The vertical singlet–triplet gap of 3-cyanopyrrole, by partitioning

3-Cyanopyrrole, C₅H₄N₂, is the planar ring NH–CH–C(CN)–CH–CH, numbered 1 to 5 in that order, with C6–N7 on C3. The ring atoms lie on a circle in the yz plane, with z pointing from its centre to N1 and numbers increasing from +z towards +y, and outside bonds are radial. It has N1–C2 = 1.36, C2–C3 = 1.39, C3–C4 = 1.43, C4–C5 = 1.38, C5–N1 = 1.37, C3–C6 = 1.42, C6–N7 = 1.16, N–H = 1.01 and C–H = 1.09 Å. Ĥ is the Coulomb Hamiltonian of 8 π electrons (40 more are frozen) in 7 orbitals: π₁² π₂² π₃² π₄² of Hartree–Fock (RHF) in cc-pVDZ, and the 3 virtual π combinations closest to the STO-3G space. Its rounded integrals define a finite-basis problem, not the continuum one. Energies are in mEh, with totals counted from E(RHF) = −300.572 Eh. The Fock levels are π₁ −604 (44% on N1), π₂ −489 (41% on C6), π₃ −367 (34% on C4), π₄ −323 (33% each on C2 and C5), π₅ 223 (39% on C2), π₆ 286 (42% on C5) and π₇ 444 (35% on C6). Percentages are uncertified weights of orbitals on atoms and, below, of vectors in excitations i → a of the RHF determinant (only the largest are listed). The active orbitals are then relaxed to minimize the mean energy of the two states below (CASSCF), and keep their names.

Bound G = E(triplet) − E(singlet) between the lowest states of each spin in these orbitals (labels in Cs), from growing sets of perturbatively selected configurations. Bounds are rounded outwards. Widths are taken from the printed bounds; other table entries, intermediate steps and diagnostics use unrounded values.

As an exception, the bounds on G come from the printed bounds on the two energies. The Ritz bound U is rounded up.

Each set starts from the heaviest configuration in its spin's lowest state, as found by an untimed diagonalization. The kept configurations give a Ritz bound U, with residual r. Replacing Ĥ's block among the others by anything smaller gives a lower bound, as a small Schur complement. Two choices are a flat floor q, and a scaled diagonal U + κ(D − U), with D each configuration's mean energy. The best q and κ are found from that whole block, and proved by Cholesky factorizations. For small r, the scaled bound is usually about U − e₂/κ, where e₂ = Σr²/(D − U) is the second-order correction.

The singlet (490 ¹A′ states) starts from RHF's occupations. Its largest second-order terms are 6.01 (π₄² → π₅²), 5.58 (π₄² → π₆²) and 4.59 (π₃² → π₆²). With a residual norm of 248.09 and q = 164, the flat bound is 83.28 − √(80.72² + 248.09²) ≈ −177.7.
kept | ms | U | ‖r‖ | q | flat bound | e₂ | κ | scaled bound | state that limits κ
1 | 41 | 2.6 | 248 | 164 | −177.7 | 67.2 | 0.30 | −142.0 | 21% π₃ → π₅
5 | 38 | −11.7 | 233 | 168 | −173.6 | 54.1 | 0.32 | −135.2 | 21% π₃ → π₅
15 | 39 | −33.6 | 195 | 205 | −147.2 | 34.0 | 0.42 | −105.6 | 33% π₃ → π₅
44 | 40 | −63.2 | 118 | 242 | −116.4 | 9.89 | 0.51 | −84.7 | 12% π₃² → π₅ π₆
104 | 47 | −72.1 | 60.2 | 314 | −83.9 | 1.99 | 0.56 | −76.1 | 7.2% π₂ π₄² → π₅² π₆
220 | 85 | −74.03 | 27.7 | 342 | −76.29 | 0.385 | 0.64 | −74.68 | 11% π₂ π₄² → π₅² π₆
With 104 kept, the scaled bound is 1.6 under the uncertified −74.463, and the flat one 9.4. Plain U − e₂ is no bound: with 1 kept it gives −64.6, above that −74.463.

The triplet (588 ³A′ states) starts from π₄ → π₅. Left outside is a state that is 52% π₄ → π₆, too low for a useful κ. With a residual norm of 234.98 and q = 121, the flat bound is 158.46 − √(37.46² + 234.98²) ≈ −79.5.
kept | ms | U | ‖r‖ | q | flat bound | e₂ | κ | scaled bound | state that limits κ
1 | 35 | 196.0 | 235 | 121 | −79.5 | – | – | – | 52% π₄ → π₆
5 | 76 | 158.4 | 220 | 183 | −51.7 | 65.7 | 0.10 | −25.2 | 69% π₃ → π₆
16 | 66 | 129.3 | 189 | 349 | 14.6 | 37.8 | 0.37 | 42.9 | 17% π₂ π₄ → π₅ π₆
50 | 90 | 107.7 | 150 | 423 | 39.4 | 20.8 | 0.44 | 60.6 | 21% π₂ π₄ → π₅ π₆
121 | 140 | 91.9 | 100 | 615 | 70.3 | 7.76 | 0.57 | 77.0 | 8.7% π₁ π₃ → π₅ π₆
268 | 220 | 84.7 | 55.1 | 742 | 79.2 | 1.85 | 0.66 | 81.5 | 6.7% π₁ π₃ π₄² → π₅ π₆ π₇²
With 121 kept, the scaled bound is 5.5 under the uncertified 82.534, and the flat one 12. Plain U − e₂ is no bound: with 5 kept it gives 92.7, above that 82.534. Ignoring the signs outside the kept 121, as Gershgorin's discs do, would cut κ from 0.57 to −0.78.

Row by row, with the better lower bound, G lies in [−82.1, 338.0], [−13.5, 293.6], [76.5, 234.9], [123.8, 192.4], [149.1, 168.0] and [155.53, 159.38]. The last is [4.23, 4.34] eV, with a width of 2.5% of the uncertified |G| = 157.0 mEh. In this space the singlet is lower, as row 3 is the first to show.